Testing a 2-RDM bound against second-order perturbation theory: two C–C π bonds and one C–N σ bond of the cation C#C[NH3+] with its C1–C2–N angle at 180°

The cation C₂H₄N⁺ (SMILES C#C[NH3+], with its heavy atoms numbered from the left), with its C1–C2–N angle set to 180°. Bond lengths in Å: C1–C2 1.19; C2–N 1.40. We keep 6 electrons in 6 localized RHF/6-31G orbitals, and freeze the other 16. Filled in the mean field: 1 = σ(C2–N), 2 = π′(C1–C2), 3 = π(C1–C2). Empty: 4 = π*(C1–C2), 5 = π*′(C1–C2), 6 = σ*(C2–N).

H = Σ h_pq E_pq + ½ Σ (pq|rs)(E_pq E_rs − δ_qr E_ps), where E_pq = a_p†a_q + b_p†b_q, and a and b annihilate up and down electrons. Our bounds are for this finite model, defined by these rounded integrals, with h_pq = h_qp, (pq|rs) = (qp|rs) = (rs|pq) and all others zero. All energies are in millihartree.
h11 = −3472, h22 = −2731, h33 = −2731, h44 = −2378, h55 = −2378, h66 = −2472, h16 = −242, h25 = 269, h34 = 269
(11|11) = 765, (11|22) = 374, (11|33) = 374, (11|44) = 383, (11|55) = 383, (11|66) = 704, (22|22) = 488, (22|33) = 448, (22|44) = 455, (22|55) = 491, (22|66) = 403, (33|33) = 488, (33|44) = 491, (33|55) = 455, (33|66) = 403, (44|44) = 521, (44|55) = 479, (44|66) = 414, (55|55) = 521, (55|66) = 414, (66|66) = 703
(12|12) = 18, (13|13) = 18, (14|14) = 21, (15|15) = 21, (16|16) = 173, (23|23) = 20, (24|24) = 14, (25|25) = 141, (26|26) = 21, (34|34) = 141, (35|35) = 14, (36|36) = 21, (45|45) = 21, (46|46) = 30, (56|56) = 30
(11|16) = −48, (11|25) = −123, (11|34) = −123, (22|16) = 82, (22|25) = −16, (22|34) = −13, (33|16) = 82, (33|25) = −13, (33|34) = −16, (44|16) = 83, (44|25) = 6, (44|34) = 8, (55|16) = 83, (55|25) = 8, (55|34) = 6, (66|16) = −14, (66|25) = −129, (66|34) = −129
(12|15) = −18, (12|26) = 18, (12|56) = −22, (13|14) = −18, (13|36) = 18, (13|46) = −22, (14|36) = −19, (14|46) = 24, (15|26) = −19, (15|56) = 24, (16|25) = −36, (16|34) = −36, (23|24) = −2, (23|35) = −2, (23|45) = 18, (24|35) = 14, (24|45) = 1, (25|34) = 113, (26|56) = −24, (35|45) = 1, (36|46) = −24

To see why a bound on the energy E of the lowest singlet is loose, we weaken the correlation. Let F = Σ ε_p n_p, where ε is the diagonal of the Fock matrix, and replace H by F + λ(H − F). Does the bound get the energy right to second order in λ, and which conditions make it do so? The variational 2-RDM (two-electron reduced density matrix) lower bound, or bootstrap, is a semidefinite program. Its unknowns are the one- and two-body moments (expectation values), and it minimizes ⟨H⟩ under conditions that the true state meets. The moments that it finds, the minimizer, need not be those of any state. They can be taken real, and averaged over spin rotations and the changes of orbitals' signs that leave H unchanged. We start with the sum rules ⟨N⟩ = 6, ⟨E_pq N⟩ = 6⟨E_pq⟩ and ⟨S²⟩ = 0, and with ⟨O†O⟩ ≥ 0 for every O that removes two electrons (the P condition), adds two (Q) or moves one (G). At each step we try further conditions, shortlist them by their results, and from that list keep the cheapest that gains at least three quarters as much as the best, as λ → 0 when we aim at weak coupling and otherwise at λ = 1.

For orbital 1, say, α1 = a1†a1, β1 = b1†b1, α1′ = 1 − α1, n1 = E11, m1 = 2 − n1, S1 is its spin, and z1, s1 and d1 project on zero, single and double occupation. A configuration lists the number of electrons in each orbital. The upper bound comes from a trial state, here the lowest singlet eigenvector, at −11543.824. Its main configurations, with their weights rounded down, are 222000 93.2%, 211110 2.1%, 220200 1.6%, 202020 1.6%, 022002 0.59%, 200220 0.14%. Numbers are computed in floating point unless they are called proved. Proved bounds are rounded outwards. Unproved energies and gains can be off by 1 in their last digit, as we round them so that they add up. Working uses the printed numbers, an expectation value given without working uses the unrounded moments, and a 0 may be a small number rounded.

The ε_p = h_pp + Σ_i [2(pp|ii) − (pi|pi)], summed over filled i, are −1247, −637, −637, 104, 104 and 333. The mean-field determinant has ⟨H⟩ = −11455.
Second-order perturbation theory lowers the energy by λ² times the sum over excitations of a squared matrix element divided by the rise in F. That is 4(14² − 14·113 + 113²)/1482 ≈ 30.72 for 23→45, 141²/1482 ≈ 13.41 for 22→55, 141²/1482 ≈ 13.41 for 33→44, 173²/3160 ≈ 9.47 for 11→66, 4(19² − (−19)·(−36) + 36²)/2321 ≈ 1.68 for 12→56, 4(19² − (−19)·(−36) + 36²)/2321 ≈ 1.68 for 13→46, 21²/1940 ≈ 0.23 for 22→66, 21²/1940 ≈ 0.23 for 33→66 and 0.60 for the rest, which add up to 71.43.

At λ = 1, ½ and ¼, the lowest singlet's energy less the determinant's, divided by λ², is −88.824, −78.484 and −74.720. The gaps that P, Q and G leave, divided by λ², are 5.939, 3.499 and 2.844. Their limit as λ → 0 comes from another semidefinite program, for the first- and second-order changes in the moments, and is 2.428. It isn't zero, so P, Q and G get even the second-order energy wrong.

Step 1. We aim at weak coupling, and look at λ = ¼, with the lowest eigenvector there as the trial state. We show a few of the moments, rounded, in units of 10⁻⁶. We mostly pick ones that differ a lot from the trial state's, or that a test below depends on.
moment | meaning | trial state | minimizer
m1m2 | holes in σ(C2–N) times holes in π′(C1–C2) | 50 | 327
m1n6 | holes in σ(C2–N) times electrons in σ*(C2–N) | 976 | 1242
n4n6 | electrons in π*(C1–C2) times electrons in σ*(C2–N) | 50 | 332
n5n6 | electrons in π*′(C1–C2) times electrons in σ*(C2–N) | 50 | 332
E31² | a pair from σ(C2–N) to π(C1–C2) | 188 | 322
E61² | a pair from σ(C2–N) to σ*(C2–N) | −29640 | −33374
E52E43 | electrons from π′(C1–C2) to π*′(C1–C2) and from π(C1–C2) to π*(C1–C2) | −72677 | −74875
Against the trial state, the minimizer changes the terms of H that move no electrons by +0.192. Among the others, it saves most on moving a pair from σ(C2–N) to σ*(C2–N) (−0.161), then two electrons from π′(C1–C2) and π(C1–C2) to π*(C1–C2) and π*′(C1–C2) (−0.120).
With K = n4 + n5 + n6 electrons excited, ⟨K(K − 1)⟩/⟨K⟩ would be 1 for double excitations alone. It is 1.00 in the trial state and 1.24 in the minimizer, whose excitations come in larger bunches.

To leading order, a double excitation's probability is the square of its amplitude, the moment that moves two electrons from given filled to given empty spin orbitals. So the sum of those squares, divided by half the number of excited electrons, should be at most 1 to that order. It is 0.999 in the trial state and 1.032 in the minimizer, which gets more amplitude than it pays for in excited electrons.

To find the numbered tests, we scan thousands of simple inequalities at the minimizer, and pick a few that it breaks, favouring short ones with a large estimated gain.

Erdahl's T1 condition is ⟨O†O + OO†⟩ ≥ 0 for any sum O of products of three annihilators. The three-body terms cancel.
(1) This tests the amplitude for moving a pair from σ(C2–N) to π(C1–C2) with the T1 operators u = a1b1a6 and v = a3b3a6, writing (u,v) for ⟨u†v + vu†⟩.
(u,u) = ⟨α1β1α6 + α1′β1′α6′⟩ = ⟨½ n6 + z1 − ½ m1n6⟩ = ½(631) + 305 − ½(1242) = −0.5, which is already impossible
(v,v) = ⟨α3β3α6 + α3′β3′α6′⟩ = ⟨½ n6 + z3 − ½ m3n6⟩ = ½(631) + 680 − ½(332) = 829.5
(u,v) = ⟨a3†b3†b1a1⟩ = ⟨½ E31²⟩ = ½(322) = 161
For O = 8u − v, (O,O) = 64(−0.5) + 829.5 − 16(161) = −1778.5, which is impossible. The trial state gives 818. Mixing in 1778.5/2596.5 ≈ 68% of the trial state would repair it, so alone it can close at most that much of the gap.

T2 is like T1, but for products of a creator followed by two annihilators. T2′ extends T2 by letting each of its two squares add its own single annihilators, on any of the same orbitals, to O. Three sets in braces give the orbitals for each of O's three factors. Doublet or quartet limits O to that spin. We can ask that a few orbitals have a positive reduced density matrix, with only the electron numbers and spins that the other orbitals can complete. Its higher moments are new unknowns, shared with any other condition on those orbitals.
A condition's cost is its number of Lagrange multipliers: one for an equation or inequality, and r(r + 1)/2 for each spin block with r rows, which makes 2034 for P, Q and G.
Several candidates are chosen in advance, with each factor on all the filled or all the empty orbitals. They include two blocks of T2′ that we already expect, together, to get the second order right. To search for good orbitals for another condition, we estimate the gains of many choices at the λ that we look at, solve with up to three of the most promising, and list the best at that λ. Other candidates may just take the orbitals of a numbered test. In all we solve with 15 conditions, and list 11.
condition | cost | gap/λ² at 1 | at ½ | at ¼ | as λ → 0
(1) alone | 1 | 5.871 | 3.397 | 2.729 | 2.325
quartet T1 | 210 | 5.915 | 3.499 | 2.844 | 2.428
T1 on {1,2,3}{1,2,3}{4,5,6} | 423 | 3.730 | 1.316 | 0.817 | 0.647
T2 on {1,2,3}†{4,5,6}{4,5,6} | 423 | 5.939 | 3.499 | 2.844 | 2.428
T2′ on {1,2,3}†{4,5,6}{4,5,6} | 825 | 3.280 | 1.098 | 0.562 | 0.203
T2′ on {4,5,6}†{1,2,3}{1,2,3} | 825 | 4.018 | 1.541 | 0.899 | 0.467
density matrix of {1,2,5,6} | 860 | 3.907 | 1.747 | 1.208 | 0.954
T2′ on {1,5,6}†{1,2}{1,2,5,6} | 1110 | 4.665 | 2.056 | 1.404 | 1.109
T2′ on {1,2,3}†{4,5,6}{4,5,6} plus T2′ on {4,5,6}†{1,2,3}{1,2,3} | 1650 | 3.195 | 0.935 | 0.380 | 0.000
T2 on {4,5,6}†{1,2,3}{4,5,6} | 1863 | 4.234 | 1.506 | 0.839 | 0.563
doublet T1 | 2485 | 2.117 | 0.635 | 0.266 | 0.121
The cheapest that gets the second order right, to these digits, is T2′ on {1,2,3}†{4,5,6}{4,5,6} plus T2′ on {4,5,6}†{1,2,3}{1,2,3}. We keep T2′ on {1,2,3}†{4,5,6}{4,5,6}.

Step 2. We aim at weak coupling, and look at λ = ¼, with the lowest eigenvector there as the trial state.
moment | meaning | trial state | minimizer
d6 | σ*(C2–N) doubly occupied | 235 | 249
n6 | electrons in σ*(C2–N) | 566 | 527
m1m2 | holes in σ(C2–N) times holes in π′(C1–C2) | 50 | 505
m1m3 | holes in σ(C2–N) times holes in π(C1–C2) | 50 | 505
E51E62 | electrons from σ(C2–N) to π*′(C1–C2) and from π′(C1–C2) to σ*(C2–N) | 1762 | 2437
⟨K(K − 1)⟩/⟨K⟩ is 1.32, against 1.00 in the trial state.

The ratio of squared amplitudes to excited pairs is now 0.999.

(2) This tests the amplitude for moving two electrons from σ(C2–N) and π*′(C1–C2) to π′(C1–C2) and σ*(C2–N) with the T2 operators u = b6†a1a6 and v = b5†a2a6.
(u,u) = ⟨α1α6β6′ + α1′α6′β6⟩ = ⟨½ n6 − d6 + ⅔ S1·S6⟩ = ½(527) − 249 + ⅔(−36) = −9.5, which is already impossible
(v,v) = ⟨α2β5′α6 + α2′β5α6′⟩ = ⟨½ n6 + ¼ m2n5 − ¼ m2n6 − ¼ n5n6 + ⅓ S2·S5 + ⅓ S2·S6 + ⅓ S5·S6⟩ = ½(527) + ¼(4134) − ¼(331) − ¼(322) + ⅓(−990) + ⅓(−23) + ⅓(31) ≈ 806
(u,v) = ⟨−a2†b6†b5a1⟩ = ⟨−⅓ E21E65 − ⅙ E61E25⟩ = −⅓(781) − ⅙(−867) ≈ −116
For O = 10u + v, (O,O) = 100(−9.5) + 806 + 20(−116) = −2464, which is impossible. The trial state gives 1180.

(3) The spin of σ(C2–N) can couple to σ*(C2–N) only while that holds one electron, and S1·S6 is −¾ in a singlet and ¼ in a triplet. So S1·S6 ≥ −¾ s6.
⟨¾ s6 + S1·S6⟩ = ¾(29) + (−36) = −14.25, which is impossible. The trial state gives 36. So alone it can close at most 14.25/50.25 ≈ 28% of the gap.

Braces limit O to some orbitals.
We solve with 13 conditions, and list 8.
condition | cost | gap/λ² at 1 | at ½ | at ¼ | as λ → 0
(3) alone | 1 | 3.280 | 1.084 | 0.540 | 0.163
T1 on {1,2,3}{1,2,3}{4,5,6} | 423 | 2.517 | 0.648 | 0.286 | 0.152
T2′ on {4,5,6}†{1,2,3}{1,2,3} | 825 | 3.195 | 0.935 | 0.380 | 0.000
density matrix of {1,2,5,6} | 860 | 2.388 | 0.710 | 0.309 | 0.064
density matrices of {1,2,5,6} and {1,3,4,6} | 1720 | 1.600 | 0.313 | 0.075 | 0.000
T2 on {1,2,3}†{1,2,3}{4,5,6} | 1863 | 2.728 | 0.804 | 0.386 | 0.183
T2′ on {1,2,3,6}†{1,6}{1,4,5,6} | 2040 | 2.330 | 0.677 | 0.301 | 0.081
T2 on {1,2,5,6} | 2380 | 2.638 | 0.774 | 0.338 | 0.081
The cheapest that gets the second order right, to these digits, is T2′ on {4,5,6}†{1,2,3}{1,2,3}. We keep T2′ on {4,5,6}†{1,2,3}{1,2,3}.

Step 3. We aim at full strength, and look at λ = 1. The unit is now 10⁻⁴.
moment | meaning | trial state | minimizer
d4 | π*(C1–C2) doubly occupied | 189 | 233
m1m2 | holes in σ(C2–N) times holes in π′(C1–C2) | 25 | 162
m1m3 | holes in σ(C2–N) times holes in π(C1–C2) | 25 | 162
m1n5 | holes in σ(C2–N) times electrons in π*′(C1–C2) | 27 | 157
E52E43 | electrons from π′(C1–C2) to π*′(C1–C2) and from π(C1–C2) to π*(C1–C2) | −2809 | −2996
Against the trial state, the minimizer changes the terms of H that move no electrons by +6.30. Among the others, it saves most on moving two electrons from π′(C1–C2) and π(C1–C2) to π*(C1–C2) and π*′(C1–C2) (−3.87).
⟨K(K − 1)⟩/⟨K⟩ is 1.51, against 1.12 in the trial state.

(4) W = 3 S3·S4 − 5 S2·S4 vanishes unless π*(C1–C2) has an unpaired electron. If only orbital 3 has one too, W ≥ −9/4, and if only 2 has, W ≥ −5/4. If both have, W is −½ in the quartet and −3 or 4 in the doublets. So W ≥ −3 s4.
⟨3 s4 + 3 S3·S4 − 5 S2·S4⟩ = 3(194) + 3(−135) − 5(72) = −183, which is impossible. The trial state gives 45.

(5) An odd number of electrons in σ(C2–N), π*′(C1–C2) and σ*(C2–N) leaves a net spin. With Y = m1 − n5 − n6 + 1 and T = S1 + S5 + S6, Y + 2Tz is odd, so its square is at least 1, and averaging over rotations gives 3Y² + 4T² ≥ 3.
⟨Y²⟩ = ⟨1 + 3 m1 − n5 − n6 + 2 z1 + 2 d5 + 2 d6 − 2 m1n5 − 2 m1n6 + 2 n5n6⟩ = 10000 + 3(173) − 660 − 181 + 2(72) + 2(233) + 2(88) − 2(157) − 2(328) + 2(74) = 9642
⟨T²⟩ = ⟨¾ s1 + ¾ s5 + ¾ s6 + 2 S1·S5 + 2 S1·S6 + 2 S5·S6⟩ = ¾(30) + ¾(194) + ¾(5) + 2(−2) + 2(0) + 2(−4) ≈ 160
⟨3Y² + 4T² − 3⟩ = 3(9642) + 4(160) − 30000 = −434, which is impossible. The trial state gives 101. So alone it can close at most 434/535 ≈ 81% of the gap.

We solve with 8 conditions, and list 7.
condition | cost | gap/λ² at 1 | at ½ | at ¼ | as λ → 0
(5) alone | 1 | 3.156 | 0.916 | 0.375 | 0.000
(4) for every choice of orbitals | 120 | 3.164 | 0.933 | 0.379 | 0.000
T1 on {1,2,3}{4,5,6}{4,5,6} | 423 | 2.401 | 0.577 | 0.173 | 0.000
T1 on {1,2,3}{1,2,3}{4,5,6} | 423 | 2.459 | 0.615 | 0.208 | 0.000
doublet T1 | 2485 | 1.417 | 0.331 | 0.088 | 0.000
all of T1 | 2695 | 1.417 | 0.331 | 0.088 | 0.000
T2 on {1,2,4,5,6}†{5,6}{1,2,3,6} | 3480 | 2.387 | 0.616 | 0.224 | 0.000
We keep doublet T1.

In one more step we find no promising test that differs much from the earlier ones. We solve with 8 conditions, but the one that we would keep narrows the gap at λ = 1 by only 4%. We stop without it.

At λ = 1 the gap is now 1.417, and the error in the second-order energy has gone from 2.428 to 0.000. Leaving out each addition in turn would lose 0.227, 0.003 and 1.778 at λ = 1. For comparison, P, Q and G would leave 2.117 with all of T1 at a cost of 2695, or 0.692 with all of T2′ at a cost of 30201.

For the conditions that we kept, the Lagrange multipliers write H as a constant plus terms with nonnegative expectation values (a sum-of-squares certificate, too long to print). Rounding them and the trial state, checking in exact arithmetic and rounding the result outwards proves −11545.241 ≤ E ≤ −11543.824.
Evaluating the certificate in the trial state shows where the remaining gap is, rounded so as to add up: 0.032 in P, 0.027 in Q, 0.923 in G, 0.235 in T2′ on {1,2,3}†{4,5,6}{4,5,6}, 0.002 in T2′ on {4,5,6}†{1,2,3}{1,2,3} and 0.198 in doublet T1.